Three electrons on a ring with a barrier

Three electrons (ħ = m = 1) move in the continuum on a ring of circumference 8, with −4 ≤ x ≤ 4, in the potential v(x) = χ[−0.25, 0.25], where χ is 1 on its interval and 0 elsewhere. They have the softened Coulomb repulsion w(r) = 1/√(r² + 1) along the chord r = (8/π)|sin(πΔx/8)|. E is the lowest doublet without flux. What does a flux Φ of half a quantum do?

Bounds, including those on w and one-electron levels, are rounded outwards (lower ones down, upper ones up). Tabulated gaps come from the printed numbers.

The lowest one-electron levels are:
Φ | orbital | free wavenumber | energy to first order in v | certified at least
0 | 1 | 0 | 0 + 0.063 | 0.037
0 | 2, 3 | ±(1/4)π | 0.308 + 0.063 ± 0.061 | 0.309, 0.420
0 | 4, 5 | ±(1/2)π | 1.234 + 0.063 ± 0.056 | 1.239, 1.355
½ | 1, 2 | ±(1/8)π | 0.077 + 0.063 ± 0.062 | 0.077, 0.168
½ | 3, 4 | ±(3/8)π | 0.694 + 0.063 ± 0.059 | 0.697, 0.813
Dropping w gives E ≥ 2 × 0.037 + 0.309 = 0.383, and w ≥ w(8/π) ≥ 0.365 for each of three pairs raises that to 1.478.

A preliminary trial state gives E ≤ 1.93. Bazley's inequality w ≥ P[P(w + c)⁻¹P]⁻¹P − c holds for any projection P and shift c > 0. If P keeps the orbital products with energy under the cutoff 1.93 + 3c, all others stay at or above 1.93, and a finite matrix gives the bound. Projected singly, the pairs in the orbitals (1,1,2), even or odd under exchange, would trade means for harmonic means:
pair | number | ⟨w⟩ | 1/⟨1/(w + 0.05)⟩ − 0.05
(1,1) even | 1 | 0.587 | 0.527
(1,2) odd | 1.5 | 0.570 − 0.140 ≈ 0.430 | 0.418
(1,2) even | 0.5 | 0.570 + 0.140 ≈ 0.710 | 0.655
First order is about 0.383 + 0.587 + 1.5 × 0.430 + 0.5 × 0.710 ≈ 1.970. The cutoff 2.08 keeps 22 doublets and gives 1.917. The best trial state's main configurations in the first eight orbitals have these uncertified weights.
orbitals | energy | in that matrix's lowest state | in the best trial state
(1,1,2) | 2 × 0.037 + 0.309 = 0.383 | 0.9515 | 0.9473
(1,2,3) | 0.037 + 0.309 + 0.420 = 0.766 | 0.0199 | 0.0205
(2,3,3) | 0.309 + 2 × 0.420 = 1.149 | 0.0174 | 0.0187
(1,2,5) | 0.037 + 0.309 + 1.355 = 1.701 | 0.0047 | 0.0052
(1,3,4) | 0.037 + 0.420 + 1.239 = 1.696 | 0.0047 | 0.0051
(1,1,4) | 2 × 0.037 + 1.239 = 1.313 | 0.0017 | 0.0018
(2,4,4) | 0.309 + 2 × 1.239 = 2.787 | left out | 0.0004
all others | – | 0.0001 | 0.0010

Rayleigh–Ritz gives upper bounds, and gaps are relative to w's effect, 1.54.
c | cutoff | states | lower | upper | gap | time
0.05 | 2.08 | 22 | 1.9177 | 1.9274 | 0.63% | 30 ms
0.7 | 4.03 | 58 | 1.9229 | 1.9248 | 0.12% | 40 ms
2 | 7.93 | 168 | 1.924127 | 1.924184 | 0.0037% | 60 ms
5 | 16.93 | 571 | 1.924160 | 1.924173 | 0.00084% | 0.21 s
So 1.924160 ≤ E ≤ 1.924173. Even without w, the enclosures of the orbital energies would leave a gap of 7.0×10⁻⁶. The trial state has ⟨Σw⟩ ≈ 1.50 and largest natural occupations 1.940, 0.994, 0.054, 0.007.

The same method encloses the other states.
state | bound without w | main orbitals and weight | lower | upper | minus E
lowest quartet at Φ = 0 | 0.766 | (1,2,3), over 99% | 2.146938 | 2.146957 | [0.222765, 0.222797]
lowest doublet at Φ = ½ | 0.322 | (1,1,2), 95% | 1.865516 | 1.865531 | [−0.058657, −0.058629]
lowest quartet at Φ = ½ | 0.942 | (1,2,3), over 99% | 2.317487 | 2.317499 | [0.393314, 0.393339]
The flux lowers the ground state by between 0.058629 and 0.058657. The ground state is a doublet at both fluxes.

Other repulsions give:
w | ground state at Φ = 0 | at Φ = ½ | shift
0.1/√(r² + 1) | doublet [0.54407, 0.54409] | doublet [0.48216, 0.48217] | [−0.06193, −0.06190]
0.25/√(r² + 1) | doublet [0.77923, 0.77925] | doublet [0.71814, 0.71816] | [−0.06111, −0.06107]
0.5/√(r² + 1) | doublet [1.16615, 1.16617] | doublet [1.10620, 1.10622] | [−0.05997, −0.05993]
1.5/√(r² + 1) | doublet [2.66490, 2.66492] | doublet [2.60644, 2.60647] | [−0.05848, −0.05843]